Testing a bound from the variance for a quartic single well

(a) A particle on the line has H = −d²/dx² + V with V = 4x⁴ − 2x³ + x/4 (ħ²/2m = 1). E₀ is its lowest energy. The state ψ = φ = e^(−5x²/4) has mean energy η and variance σ². Let C = η − σ. Prove or refute the claim E₀ ≥ C.
(b) As in (a), with V = 4x⁴ − 2x³ + x/2.

Bounds are rounded outwards (lower ones down, upper ones up), energy variances are rounded up, and in the proof C is rounded towards E₀. Gaps and percentages come from the rounded numbers as printed.

(a) For ψ = φ = e^(−5x²/4), (H − 2)ψ = (4x⁴ − 2x³ − 25x²/4 + x/4 + 1/2)φ. Averaging over the normalized φ², x is Gaussian with mean 0 and variance 1/5, so ⟨x⟩ = 0, ⟨x²⟩ = 1/5, ⟨x³⟩ = 0, ⟨x⁴⟩ = 3/25, ⟨x⁵⟩ = 0, ⟨x⁶⟩ = 3/25, ⟨x⁷⟩ = 0 and ⟨x⁸⟩ = 21/125. Then
  (ψ, (H − 2)ψ) = ⟨4x⁴ − 2x³ − 25x²/4 + x/4 + 1/2⟩ = 12/25 − 5/4 + 1/2 = −27/100
  ‖(H − 2)ψ‖² = ⟨16x⁸ − 16x⁷ − 46x⁶ + 27x⁵ + 673x⁴/16 − 41x³/8 − 99x²/16 + x/4 + 1/4⟩ = 336/125 − 138/25 + 2019/400 − 99/80 + 1/4 = 307/250
so η = 2 − 27/100 = 173/100 and σ² = 307/250 − (27/100)² < 1.16. Exactly, σ² = 11551/10000, so C = 173/100 − √(11551/10000) < 0.66. Some point of the spectrum lies within σ of η, but it need not be the lowest.

For real W(x), integrating ‖ψ′ + Wψ‖² by parts gives H = A†A + U, with A = d/dx + W and U = V + W′ − W². As A†A ≥ 0, E₀ ≥ inf U, and a number lies under U if the difference can be written with no negative term. With W = ax, U = 4x⁴ − 2x³ − a²x² + x/4 + a, and inf U is largest near a = 1.23. For W = x,
  W′ = 1 and W² = x²
  U = 4x⁴ − 2x³ − x² + x/4 + 1
  U − 5/6 = 4x⁴ − 2x³ − x² + x/4 + 1/6 = 4(x² − x/4 − 1/6)² + (1/12)(x − 1/2)² + 5/144 ≥ 0
so E₀ ≥ 5/6 > 0.83. That exceeds C, so the claim is true here.

Upper bound. The mean energy of any trial state is at least E₀. Take ψ = φ = e^(−6(x − 1/10)²/5), so that ψ′/φ = 6/25 − 12x/5. Averaging over the normalized φ², x is Gaussian with mean 1/10 and variance 5/24, so ⟨x⟩ = 1/10, ⟨x²⟩ = 131/600, ⟨x³⟩ = 127/2000 and ⟨x⁴⟩ = 17137/120000. Then
  kinetic = ⟨144x²/25 − 144x/125 + 36/625⟩ = 786/625 − 72/625 + 36/625 = 6/5
  potential = ⟨4x⁴ − 2x³ + x/4⟩ = 17137/30000 − 127/1000 + 1/40 = 14077/30000
and E₀ ≤ 6/5 + 14077/30000 = 50077/30000 < 1.67.

So 0.83 ≤ E₀ ≤ 1.67, a gap of 51% of the zero-point energy (1.65). Numerically (uncertified) E₀ ≈ 1.623. On the same scale the lower bound misses it by 48%, and the upper by 2.8%. C ≈ 0.655 lies below the numerical E₀ by 59% of that scale. The next level is near 5.84, against η ≈ 1.73.

(b) For ψ = φ = e^(−5x²/4), (H − 2)ψ = (4x⁴ − 2x³ − 25x²/4 + x/2 + 1/2)φ. Averaging over the normalized φ², x is Gaussian with mean 0 and variance 1/5, so ⟨x⟩ = 0, ⟨x²⟩ = 1/5, ⟨x³⟩ = 0, ⟨x⁴⟩ = 3/25, ⟨x⁵⟩ = 0, ⟨x⁶⟩ = 3/25, ⟨x⁷⟩ = 0 and ⟨x⁸⟩ = 21/125. Then
  (ψ, (H − 2)ψ) = ⟨4x⁴ − 2x³ − 25x²/4 + x/2 + 1/2⟩ = 12/25 − 5/4 + 1/2 = −27/100
  ‖(H − 2)ψ‖² = ⟨16x⁸ − 16x⁷ − 46x⁶ + 29x⁵ + 657x⁴/16 − 33x³/4 − 6x² + x/2 + 1/4⟩ = 336/125 − 138/25 + 1971/400 − 6/5 + 1/4 = 2291/2000
so η = 2 − 27/100 = 173/100 and σ² = 2291/2000 − (27/100)² = 5363/5000. So C = 173/100 − √(5363/5000) < 0.70.

With W = ax, U = 4x⁴ − 2x³ − a²x² + x/2 + a, and inf U is largest near a = 1.32. For W = 3x/2,
  W′ = 3/2 and W² = 9x²/4
  U = 4x⁴ − 2x³ − 9x²/4 + x/2 + 3/2
  U − 1 = 4x⁴ − 2x³ − 9x²/4 + x/2 + 1/2 = 4(x² − x/4 − 1/3)² + (1/6)(x − 1/2)² + 1/72 ≥ 0
so E₀ ≥ 1. That exceeds C, so the claim is true here. From above, E₀ ≤ η.

So 1.00 ≤ E₀ ≤ 1.73, a gap of 42% of the zero-point energy (1.72). Numerically (uncertified) E₀ ≈ 1.645. On the same scale the lower bound misses it by 38%, and the upper by 4.9%. C ≈ 0.694 lies below the numerical E₀ by 55% of that scale. The next level is near 5.88, against η ≈ 1.73.